Casimir inequalities for the spin-(3/2, ½) Heisenberg sawtooth chain

Each cell n ∈ ℤ has spins aₙ and bₙ of lengths 3/2 and ½ (ħ = 1), and

H = Σₙ [aₙ·bₙ + bₙ·aₙ₊₁ + aₙ·aₙ₊₁].

Bound the ground-state energy per cell, e, in exact rationals by adding angular momenta.

Bounds and percentage ranges are rounded outwards (lower ends down, upper ends up), but a fraction's decimal after ≈ is rounded to the nearest. The gap and percentages come from the printed bounds.

Averaged over n, let x = ⟨aₙ·bₙ + bₙ·aₙ₊₁⟩/2 and y = ⟨aₙ·aₙ₊₁⟩, so that e = 2x + y. A block here is two groups of spins, with one coupling inside each and one between them. The pairs in a group of total length A add up to [A(A + 1) − Σs(s + 1)]/2, and groups of lengths A ≥ B have a scalar product in [−B(A + 1), AB]. A block's lowest level, averaged over its images under the lattice's symmetries, is a linear inequality on the means, and a linear program combines these.

Single bonds give x ≥ −5/4 and y ≥ −15/4, so e ≥ −5/2 − 15/4 = −25/4 = −6.25.

Blocks of three spins:
- (a₁ + b₁ + a₂)² ≥ 3/4 (spin ½ or more) puts its three pairs' sum at or above (3/4 − 2×15/4 − 3/4)/2, so 2x + y ≥ −15/4 (the last optimum had −25/4).
Then e = (2x + y) ≥ −15/4 = −3.75. An optimal point is x = −1/2, y = −11/4. Such blocks of four, five or six gain nothing in x and y alone.

Bring in the uncoupled p = ⟨bₙ·bₙ₊₁⟩, q = ⟨aₙ·bₙ₊₁ + bₙ·aₙ₊₂⟩/2 and r = ⟨aₙ·aₙ₊₂⟩, which must cancel in the end:
- With a₁ + a₂ of length 0, 1, 2 or 3, 4 b₁·(a₁ + a₂) + a₁·a₂ is at least 0 − 15/4 = −15/4, −4 − 11/4 = −27/4, −6 − 3/4 = −27/4 or −8 + 9/4 = −23/4, so 8x + y ≥ −27/4.
- With a₁ + b₁ + b₂ + a₃ of length 0, 1, 2, 3 or 4, 2 a₂·(a₁ + b₁ + b₂ + a₃) + a₁·b₁ + a₁·b₂ + a₁·a₃ + b₁·b₂ + b₁·a₃ + b₂·a₃ is at least −9/2, −17/2, −21/2, −21/2 or −19/2, so 6x + 4y + p + 2q + r ≥ −21/2.
- With a₁ + b₁ and b₂ + a₃ of lengths (1, 1), (1, 2), (2, 1) or (2, 2), −2 (a₁ + b₁)·(b₂ + a₃) + a₁·b₁ + 2 b₂·a₃ is at least −2 − 5/4 − 5/2 = −23/4, −4 − 5/4 + 3/2 = −15/4, −4 + 3/4 − 5/2 = −23/4 or −8 + 3/4 + 3/2 = −23/4, so 3x − 2p − 4q − 2r ≥ −23/4.
Then e = (1/49)(8x + y) + (12/49)(6x + 4y + p + 2q + r) + (6/49)(3x − 2p − 4q − 2r) ≥ −27/196 − 18/7 − 69/98 = −669/196 ≈ −3.4133. An optimal point is x = −109/196, y = −451/196, p = −15/196, q = 3/4, r = 121/196.

All two-group blocks of up to six among seven consecutive spins (ordered a₁, b₁, a₂, …), with 9 unknowns, give e ≥ −3.4115 from 5 inequalities, a separate certificate that is not printed. The uncoupled p, q and r were picked with hindsight, by trying subsets of the means in this program's certificate.

From above, take products of blocks in which two groups at full length are coupled to their least total spin. The projection theorem gives the moments, and a bond between blocks has their product. Periods of 1, 2, 3 and 4 cells were searched.
- Single spins, repeated every two cells: point a₁, b₂ up and b₁, a₂ down. Then x = (−2×3/4 + 2×3/4)/4 = 0 and y = −9/4, so e ≤ −9/4 = −2.25.
- Pairs, repeated every two cells: couple a₁ with b₁ to total spin 1, pointing up, so that ⟨a₁·b₁⟩ = −5/4, ⟨aᶻ₁⟩ = 5/4 and ⟨bᶻ₁⟩ = −1/4; likewise a₂ with b₂, pointing down. Then x = (−2×5/4 + 2×5/16)/4 = −15/32 and y = −25/16, so e ≤ −5/2 = −2.5.
- Up to five spins, repeated every four cells: couple a₁ with b₁ to total spin 1, pointing up, so that ⟨a₁·b₁⟩ = −5/4, ⟨aᶻ₁⟩ = 5/4 and ⟨bᶻ₁⟩ = −1/4; couple a₂ + b₃ + a₄ (spin 7/2) with a₃ + b₄ (spin 2) to total spin 3/2, pointing down, so that, for example, ⟨b₃·b₄⟩ = −9/28, ⟨a₂·a₃⟩ = −81/28, ⟨a₂·b₄⟩ = −27/28, ⟨bᶻ₃⟩ = −27/70, ⟨aᶻ₂⟩ = −81/70, ⟨aᶻ₃⟩ = 9/10 and ⟨bᶻ₄⟩ = 3/10; point b₂ up. Then x = (−5/4 − 81/140 − 2×27/28 + 81/280 + 9/20 + 3/4 + 3/8)/8 = −53/224 and y = (−2×81/56 − 2×81/28)/4 = −243/112, so e ≤ −37/14 ≈ −2.6429.

Numerically, locally translation-invariant density matrices on 8 spins certify e ≥ −3.231 (2 s for the best cluster tried), and a matrix-product state of bond dimension 32 certifies e ≤ −3.082 (1 s). The gap between the rational bounds −3.4115 (from all two-group blocks) and −37/14 is 0.769, about 25% of |e| ≈ 3.082. By the numerical bounds, the rational lower bound's own error is 23 to 43% of that gap.

The matrix-product state has x = −0.305, y = −2.472, p = −0.247, q = 0.282 and r = 1.337 (uncertified). Its excess over −669/196, which includes its own error, is the sum of each inequality's slack times its multiplier:

inequality | slack | multiplier | product
8x + y ≥ −27/4 | 1.838 | 1/49 | 0.038
6x + 4y + p + 2q + r ≥ −21/2 | 0.436 | 12/49 | 0.107
3x − 2p − 4q − 2r ≥ −23/4 | 1.527 | 6/49 | 0.187

These products, from the rounded means, add up to 0.332.

With coupling J on the y bonds, e = 2x + Jy. Keep to coupled pairs. Other blocks then matter too:
- b₁·(a₁ + a₂) ≥ −½×(3 + 1), so x ≥ −1.
- With a₁ + a₂ of length 0, 1, 2 or 3, 6 b₁·(a₁ + a₂) + a₁·a₂ is at least 0 − 15/4 = −15/4, −6 − 11/4 = −35/4, −9 − 3/4 = −39/4 or −12 + 9/4 = −39/4, so 12x + y ≥ −39/4.
- a₂·(a₁ + a₃) ≥ −3/2×(3 + 1), so y ≥ −3.

J | optimal x, y | e ≥
0 to 1/6 | −1, 9/4 | −2 + (9/4)J
1/6 to 1/4 | −3/4, −3/4 | −3/2 − (3/4)J
1/4 to 1 | −1/2, −11/4 | −1 − (11/4)J
1 to 4 | −3/8, −3 | −3/4 − 3J